Moment hierarchy for the transverse-field Ising ferromagnet on the rectangular lattice, J = (−1, −0.4), h = 1.2

Spins 1/2 with Pauli matrices X, Y, Z sit on the infinite rectangular lattice (a square lattice of coupled chains). Its 2D cell has one site (A), and A(1,0) is A shifted by (1,0) cells. Each cell's two bonds form two symmetry classes:
class 1, J₁ = −1: A–A(1,0) (making chains)
class 2, J₂ = −0.4: A–A(0,1) (making chains)
H = Σ J ZᵢZⱼ − h Σ Xᵢ counts each bond once, with h = 1.2. Bound the ground-state energy per site, e.

Bounds and proved ranges are rounded outwards (lower ends down, upper ends up). Gaps and percentages come from the printed numbers.

Let z₁, z₂ be the means of ⟨ZZ⟩ over each class and x that of ⟨X⟩ over the sites. Then e = −z₁ − 0.4 z₂ − 1.2 x. A site's X term anticommutes with its half of its bonds, of norm 1.4. Their squares add, so e ≥ −√(1.2² + 1.4²) ≥ −1.8440.

Any state bounds e from above. These repeat a unit along the given cell vectors, perhaps with commuting or disjoint gates on top, so that interval arithmetic can evaluate them on the infinite lattice.
optimized unit | repeated by | e ≤
one unentangled spin | (1,0) (0,1) | −1.6571
one spin with 2 commuting gates exp(−iθSᶻSᶻ), one a bond, in local axes | (1,0) (0,1) | −1.6623
one 16-site cluster | (3,2) (2,−4) | −1.6616
one 16-site cluster joined by four 4-site gates | (3,2) (2,−4) | −1.6626

The matrix ⟨P†Q⟩ over any list of operators is positive semidefinite in every state. A ground state averaged over symmetries keeps its energy, so entries can be equated under translations and 4 point operations, and many vanish or coincide by spin symmetries and time reversal. Optimizing over the remaining entries, or moments, is a semidefinite program, whose dual certificate is verified in interval arithmetic. The list is centred on A, with 1 included, and reach is the sum of an operator's sites' distances from the centre, in bonds. For example, with A, A(1,0), A(0,1), A(−1,0) as sites 0 to 3, the matrix's real part includes
P \ Q | Z₀ | Z₁ | Z₂ | Z₃ | iY₀
Z₀ | 1 | z₁ | z₂ | z₁ | x
Z₁ | z₁ | 1 | ⟨Z₁Z₂⟩ | ⟨Z₁Z₃⟩ | 0
Z₂ | z₂ | ⟨Z₁Z₂⟩ | 1 | ⟨Z₁Z₂⟩ | 0
Z₃ | z₁ | ⟨Z₁Z₃⟩ | ⟨Z₁Z₂⟩ | 1 | 0
iY₀ | x | 0 | 0 | 0 | 1

rung | operators added (how many) | moments | e ≥ | relative gap to −1.6626 | uncertified z₁, z₂, x | seconds
1 | X, Y, Z to reach 1 (15); H's own bond strings to reach 1 (4) | 20 | −1.7210 | 3.5% | 0.79, 0.76, 0.53 | <0.1
2 | X, Y, Z to reach 3 (75); H's own bond strings to reach 3 (16) | 128 | −1.6877 | 1.5% | 0.80, 0.77, 0.48 | <0.1
3 | other Pauli strings on bonds to reach 1 (32) | 245 | −1.6704 | 0.47% | 0.80, 0.79, 0.47 | 0.1
4 | products of spins two steps apart to reach 2 (126) | 730 | −1.6664 | 0.23% | 0.80, 0.79, 0.46 | 0.6
5 | three-spin products to reach 2 (162) | 1182 | −1.6650 | 0.14% | 0.80, 0.79, 0.46 | 2
6 | X, Y, Z to reach 4 (123); H's own bond strings to reach 5 (36); other Pauli strings on bonds to reach 3 (128); three-spin products to reach 4 (594) | 6009 | −1.6635 | 0.054% | 0.80, 0.79, 0.45 | 85
Three-spin products live on connected triples.

Starting from rung 5's −1.6650, each group of operators is either dropped or extended by one shell, and the extensions' gains were used to choose rung 6:
operators | e ≥ if dropped | next reach (how many) | moments | e ≥ if extended
X, Y, Z | −1.6656 | 4 (123) | 1989 | −1.6646
H's own bond strings | −1.6652 | 5 (36) | 1553 | −1.6649
other Pauli strings on bonds | −1.6653 | 3 (128) | 1890 | −1.6643
products of spins two steps apart | −1.6663 | not run | – | –
three-spin products | −1.6664 | 3 (486) | 2805 | −1.6638
Of the extensions that were run, that of three-spin products gains most, 0.0012 or 50% of that rung's gap. Adding other Pauli strings on bonds gained 0.0173 at first, but only 0.0003 of that is lost by dropping them now.

Rung 6 raises the −1.8440 found by hand to −1.6635, with a separate certificate that isn't printed. So −1.6635 ≤ e ≤ −1.6626. Quantum Monte Carlo on 900 sites at temperature 1/10 gives an uncertified −1.6630 ± 0.0004. Minimizing and maximizing a mean under rung 5 and e ≤ −1.6626 bounds it too.
symmetry-averaged mean | rung 6, uncertified | best trial state | proved range
z₁ | 0.804 | 0.807 | 0.761 to 0.838
z₂ | 0.794 | 0.797 | 0.744 to 0.831
x | 0.451 | 0.447 | 0.411 to 0.502
ZZ on A–A(1,1) (2 steps) | 0.790 | not run | 0.739 to 0.829
ZZ on A–A(2,0) (2 steps) | 0.791 | not run | 0.741 to 0.830
ZZ on A–A(2,1) (3 steps) | 0.790 | not run | 0.737 to 0.829
ZZ on A–A(1,2) (3 steps) | 0.790 | not run | not run
ZZ on A–A(2,2) (4 steps) | 0.790 | not run | not run

At other values of h, rung 5 and a state with commuting gates, its repeating unit and angles chosen afresh for each row, give these bounds, beside the rung's uncertified means:
h | e ≥ | e ≤ | relative gap | z₁ | z₂ | x | ZZ on A–A(1,1)
0.45 | −1.4363 | −1.4362 | 0.0070% | 0.97 | 0.97 | 0.16 | 0.97
0.7 | −1.4883 | −1.4881 | 0.013% | 0.94 | 0.93 | 0.25 | 0.93
0.95 | −1.5641 | −1.5632 | 0.058% | 0.88 | 0.88 | 0.35 | 0.87
1.45 | −1.7929 | −1.7865 | 0.36% | 0.70 | 0.67 | 0.57 | 0.67
1.7 | −1.9496 | −1.9371 | 0.65% | 0.57 | 0.52 | 0.69 | 0.51
2.2 | −2.3495 | −2.3256 | 1.0% | 0.30 | 0.20 | 0.89 | 0.17